Slicing a valley into transverse oscillators

A particle in two dimensions has H = −∇² + V with V = 3x² + 16(y − x²/4)² (ħ²/2m = 1). E₀ is its lowest energy. Bound E₀ from below by solving for y at fixed x, and from above by a trial state.

Bounds are rounded outwards (lower ones down, upper ones up). Gaps and percentages come from the rounded numbers as printed.

At fixed x the y oscillator has energy at least 4. So E₀ is at least the lowest level of a particle on the line, for which now V = 3x² + 4. Its ground state is even, so work on x > 0. For real W(x), integrating ‖ψ′ + Wψ‖² by parts gives H = A†A + U, with A = d/dx + W and U = V + W′ − W² (W(0) = 0 leaves no boundary term). As A†A ≥ 0, E₀ ≥ inf U, and a number lies under U if the difference can be written with no negative term.

With W = ax, U = (3 − a²)x² + a + 4, and inf U is largest near a = 1.73. For W = 69x/40,
  W′ = 69/40 and W² = 4761x²/1600
  U = 39x²/1600 + 229/40
  U − 229/40 = 39x²/1600 ≥ 0
so E₀ ≥ 229/40 = 5.725.

Upper bound, in the plane. Under ψ², let x and y − κx²/4 be independent Gaussians with variances α and β, and means 0. The Gaussian has ⟨H⟩ = 1/(4α) + 1/(4β) + ακ²/(16β) + 3α + 16β + 3α²(1 − κ)², and α = 9/32, β = 1/8 and κ = 5/8 give E₀ ≤ 8/9 + 2 + 225/4096 + 27/32 + 2 + 2187/65536 < 5.821.

So 5.725 ≤ E₀ ≤ 5.821, a gap of 1.7% of the zero-point energy. Numerically (uncertified) E₀ ≈ 5.8052. On the same scale the lower bound misses it by 1.4%, and the upper by 0.27%. The problem on the line has its level near 5.7321, so slicing causes 91% of the best lower bound's miss.